Four electrons in a quartic double well, in one dimension

Four electrons (ħ = m = 1) move in the continuum on the whole line, in the potential v(x) = 0.02x⁴ − 0.04x². They have the softened Coulomb repulsion w(r) = 1/√(r² + 0.25). E is the lowest singlet, and E′ the lowest triplet.

Bounds, including those on v, orbital energies and Onsager's cost, are rounded outwards (lower ones down, upper ones up); a tiny safety margin can shift even round values. Gaps and the percentage recovered come from the printed numbers.

Cutting the line at ±6 with Neumann conditions can only lower E, and v ≥ 24.479 outside. With one, two, three or four electrons out there, their repulsion dropped and the rest bounded as below, the energy is at least 2.795 + 24.479 = 27.274, 1.029 + 2 × 24.479 = 49.987, 0.135 + 3 × 24.479 = 73.572 or 4 × 24.479 = 97.916. So a lower bound for |x| < 6 holds on the whole line, up to 27.274.

Inside the cuts, orbitals 1 to 6 have energies of at least 0.135, 0.539, 1.125, 1.805, 2.561, 3.381. Dropping w gives E ≥ 2 × 0.135 + 2 × 0.539 = 1.348.

Onsager: w is positive definite, so the four electrons with countercharges 0.8, 1, 1 and 0.8 at −2.25, −1, 1 and 2.25 have energy ≥ 0, self-terms included. In place of their repulsion, v gains 0.8w(|x + 2.25|) + w(|x + 1|) + w(|x − 1|) + 0.8w(|x − 2.25|), at a cost of ½(4 + 0.8² + 1² + 1² + 0.8²)w(0) + 1.6w(1.25) + w(2) + 1.6w(3.25) + 0.64w(4.5) ≤ 9.582. The new levels inside the cuts give E ≥ 2 × 2.979 + 2 × 3.340 − 9.582 = 3.056, recovering 44% of w's effect (about 3.92).

A preliminary trial state gives E ≤ 5.28. Bazley's inequality w ≥ P[P(w + c)⁻¹P]⁻¹P − c holds for any projection P and shift c > 0. If P keeps the orbital products with energy under the cutoff 5.28 + 6c, all others stay at or above 5.28, and a finite matrix gives the bound. Projected singly, the pairs in the orbitals (1,1,2,2), even or odd under exchange, would trade means for harmonic means:
pair | number | ⟨w⟩ | 1/⟨1/(w + 0.1)⟩ − 0.1
(1,1) even | 1 | 0.980 | 0.739
(1,2) odd | 3 | 0.788 − 0.301 ≈ 0.487 | 0.422
(1,2) even | 1 | 0.788 + 0.301 ≈ 1.089 | 0.856
(2,2) even | 1 | 0.817 | 0.521
First order is about 1.348 + 0.980 + 3 × 0.487 + 1.089 + 0.817 ≈ 5.695. The cutoff 5.88 keeps 49 singlets and gives 5.211. The best trial state's main configurations in the first eight orbitals have these uncertified weights.
orbitals | energy | in that matrix's lowest state | in the best trial state
(1,1,2,2) | 2 × 0.135 + 2 × 0.539 = 1.348 | 0.7595 | 0.7462
(1,2,2,3) | 0.135 + 2 × 0.539 + 1.125 = 2.338 | 0.1094 | 0.1071
(1,1,2,4) | 2 × 0.135 + 0.539 + 1.805 = 2.614 | 0.0845 | 0.0879
(1,1,3,3) | 2 × 0.135 + 2 × 1.125 = 2.520 | 0.0206 | 0.0226
(1,2,2,5) | 0.135 + 2 × 0.539 + 2.561 = 3.774 | 0.0066 | 0.0077
(1,1,2,6) | 2 × 0.135 + 0.539 + 3.381 = 4.190 | 0.0042 | 0.0052
(1,2,3,4) | 0.135 + 0.539 + 1.125 + 1.805 = 3.604 | 0.0037 | 0.0042
all others | – | 0.0115 | 0.0191

Rayleigh–Ritz with walls at ±6 gives upper bounds, and gaps are relative to w's effect, 3.92.
c | cutoff | Neumann states | lower | upper | gap | time
0.1 | 5.88 | 49 | 5.211 | 5.282 | 1.8% | 50 ms
0.5 | 8.28 | 130 | 5.250 | 5.275 | 0.64% | 60 ms
1 | 11.28 | 328 | 5.2631 | 5.2714 | 0.21% | 0.13 s
2 | 17.28 | 1145 | 5.2684 | 5.2703 | 0.048% | 1.0 s
So 5.2684 ≤ E ≤ 5.2703. The trial state has ⟨Σw⟩ ≈ 3.56 and largest natural occupations 1.952, 1.920, 0.088, 0.032.

The same method encloses the other states.
state | bound without w (inside the cuts) | main orbitals and weight | lower | upper | minus E
lowest triplet | 1.934 | (1,1,2,3), 80% | 5.6258 | 5.6275 | [0.3555, 0.3591]
lowest quintet | 3.604 | (1,2,3,4), 92% | 6.55878 | 6.55923 | [1.28848, 1.29083]
The ratio of the quintet's excitation energy to the triplet's lies in [3.588, 3.632].

Other repulsions give:
w | E | E′ − E
0.1/√(r² + 0.25) | [1.78009, 1.78021] | [0.55555, 0.55589]
0.25/√(r² + 0.25) | [2.40624, 2.40671] | [0.51350, 0.51492]
0.5/√(r² + 0.25) | [3.4051, 3.4076] | [0.4522, 0.4569]
1.5/√(r² + 0.25) | [6.9755, 6.9821] | [0.2738, 0.2868]